Ground-state conditions on ⟨X⟩ for the mixed-field Ising antiferromagnet on the pendant-spin prismatic pentagonal lattice, J = (1, 1, 1, 1, 1), g = 2.5, h = 1.2

Spins 1/2 with Pauli matrices X, Y, Z sit on the infinite prismatic pentagonal lattice with one extra site hanging from every site. Its 2D cell has six sites (A, B1, B2, C1, C2, D), and B2(−1,0) is B2 shifted by (−1,0) cells. Each cell's eight bonds form five symmetry classes:
class 1, J₁ = 1: B1–B2, B1–B2(−1,0) (making chains)
class 2, J₂ = 1: A–B1, A–B2(0,−1) (making three-site paths)
class 3, J₃ = 1: A–A(1,0) (making chains)
class 4, J₄ = 1: B1–C1, B2–C2 (to the pendant sites, making dimers)
class 5, J₅ = 1: A–D (to the pendant sites, making dimers)
H = Σ J ZᵢZⱼ − h Σ Xᵢ − g Σ Zᵢ counts each bond once, with g = 2.5 and h = 1.2. Bound x(A), the mean of ⟨X⟩ over the A sites, from both sides, for every periodic state that has the least energy per site, e.

Bounds and ranges are rounded outwards (lower ends down, upper ends up). Widths and percentages come from the printed numbers.

Let z₁, z₂, z₃, z₄, z₅ be the means of ⟨ZZ⟩ over each class, x(A), x(B), x(C), x(D) those of ⟨X⟩ over each letter's sites and m(A), m(B), m(C), m(D) those of ⟨Z⟩ over each letter's sites. Then e = (1/3)z₁ + (1/3)z₂ + (1/6)z₃ + (1/3)z₄ + (1/6)z₅ − 0.2 x(A) − 0.4 x(B) − 0.4 x(C) − 0.2 x(D) − (5/12)m(A) − (5/6)m(B) − (5/6)m(C) − (5/12)m(D). A ground state is stationary, ⟨[H, O]⟩ = 0 for any local O. It is also stable, ⟨P†[H, P]⟩ ≥ 0, as no local operator P can lower its energy (Bratteli–Kishimoto–Robinson). Both conditions are linear in the state, so they survive averaging over symmetries.

Call A site 0 and its neighbours B1, B2(0,−1), A(1,0), A(−1,0), D sites 1 to 5. Then
  [H, Z₀]/2i = 1.2 Y₀
  [H, Y₀]/2i = 2.5 X₀ − 1.2 Z₀ − X₀Z₁ − X₀Z₂ − X₀Z₃ − X₀Z₄ − X₀Z₅
For P = aZ₀ + ibY₀, stability reads a²(1.2 x(A)) + 2ab(1.2) + b²(2.5 m(A) + 1.2 x(A) − 2z₂ − 2z₃ − z₅) ≥ 0 for all real a and b. In particular a = ±b gives 2.4 x(A) + 2.5 m(A) − 2z₂ − 2z₃ − z₅ + 2.4 ≥ 0 and 2.4 x(A) + 2.5 m(A) − 2z₂ − 2z₃ − z₅ − 2.4 ≥ 0.
Stationarity of Y₀Z₁, with equivalent strings merged, is
  −x(A) + 2.5 ⟨X₀Z₁⟩ + 1.2 ⟨Y₀Y₁⟩ − 1.2 z₂ − ⟨X₀Z₁Z₂⟩ − 2⟨X₀Z₁Z₃⟩ − ⟨X₀Z₁Z₅⟩ = 0.

Any state bounds e from above. These repeat a unit along the given cell vectors, perhaps with commuting or disjoint gates on top, so that interval arithmetic can evaluate them on the infinite lattice.
optimized unit | repeated by | e ≤
twelve unentangled spins | (2,0) (1,−1) | −2.2230
twelve spins with 16 commuting gates exp(−iθSᶻSᶻ), one a bond, in local axes | (2,0) (1,−1) | −2.2611
one 12-site cluster | (2,0) (1,−1) | −2.2553
one 12-site cluster joined by two 4-site gates | (2,0) (1,−1) | −2.2660

The matrix ⟨P†Q⟩ over any list of operators is positive semidefinite in every state. A ground state averaged over symmetries keeps its energy, so entries can be equated under translations and 4 point operations, and many vanish or coincide by spin symmetries and time reversal. Optimizing over the remaining entries, or moments, is a semidefinite program, whose dual certificate is verified in interval arithmetic. Lists are centred on A, B1, C1 and D, with 1 included, and reach is the sum of an operator's sites' distances from the centre, in bonds. This positivity uses X, Y, Z to reach 2 (60+45+15+18); H's own bond strings to reach 1 (5+4+1+1); other Pauli strings on bonds to reach 1 (40+32+8+8). Stability uses X, Y, Z to reach 1 (18+15+6+6); bond strings to reach 1 (45+36+9+9). The equations come from those short products O of two listed operators whose commutator needs no new moment. Each row minimizes and maximizes x(A), and also e where no trial energy is assumed.
row | constraints | moments | equations | x(A) | width, of the possible 2 | e | seconds for x(A)
1 | positivity, and e at most the unentangled state's | 812 | 0 | −0.090 to 0.975 | 53% | ≥ −2.3058 | 1
2 | positivity, and e at most the best trial state's | 812 | 0 | 0.129 to 0.897 | 38% | ≥ −2.3058 | 1
3 | positivity and stationarity, with no trial state | 812 | 80 | −0.903 to 0.910 | 91% | −2.3052 to 3.9866 | 1
4 | row 3, and stability for P on one site | 812 | 80 | 0.387 to 0.877 | 25% | −2.3052 to −2.1380 | 1
5 | row 3, and stability for sums of one-site operators | 812 | 80 | 0.394 to 0.863 | 23% | −2.3052 to −2.1871 | 2
6 | row 5, with bond strings in those sums | 1317 | 178 | 0.434 to 0.838 | 20% | −2.3043 to −2.2285 | 11
7 | row 6 without stationarity | 1317 | 0 | 0.426 to 0.847 | 21% | −2.3055 to −2.2234 | 6
8 | row 6, and e at most the best trial state's | 1317 | 178 | 0.434 to 0.821 | 19% | ≥ −2.3043 | 9
9 | row 8 with longer lists | 3293 | 315 | 0.435 to 0.811* | 19% | ≥ −2.2994 | 61

A * marks a valid bound from a solve that stopped short. Row 9 takes X, Y, Z to reach 3 (132+102+45+60); H's own bond strings to reach 6 (53+40+17+23) for positivity. The trial energy alone (row 2) leaves a window of 0.768, stability and stationarity alone (row 6) leave 0.404, and together (row 8) they leave 0.387. With no wavefunction at all, the conditions prove e ≤ −2.2285, which beats the unentangled state but not the best one.

The rows' certificates aren't printed. Row 9 gives the best lower bound on e, and a trial state the best upper one. So −2.2994 ≤ e ≤ −2.2660, which is 0.0430 to 0.0764 below the unentangled state's −2.2230.
The result is 0.435 ≤ x(A) ≤ 0.811, from row 9. The unentangled state has 0.417, which is ruled out, and the best trial state has 0.540. Row 8 also bounds other symmetry-averaged means:
mean | proved range
z₁ | −0.547 to −0.012
z₂ | −0.541 to −0.176
z₃ | −0.773 to −0.012
ZZ on A–C1 (2 steps apart) | 0.053 to 0.294
ZZ on A–D(1,0) (2 steps apart) | 0.057 to 0.278
ZZ on A–C2 (3 steps apart) | 0.000 to 0.241

At other fields, row 6 needs no trial state to give:
h | x(A) | e | width of e's range, relative to its lower end
0.7 | 0.234 to 0.786 | −2.0777 to −1.8997 | 8.6%
0.95 | 0.329 to 0.814 | −2.1766 to −2.0588 | 5.4%
1.45 | 0.548 to 0.859 | −2.4568 to −2.4075 | 2.0%
1.7 | 0.664 to 0.877 | −2.6278 to −2.5953 | 1.2%
2.2 | 0.829 to 0.903 | −3.0065 to −2.9922 | 0.48%
The row for h = 0.45 is left out, as the solver stopped short there.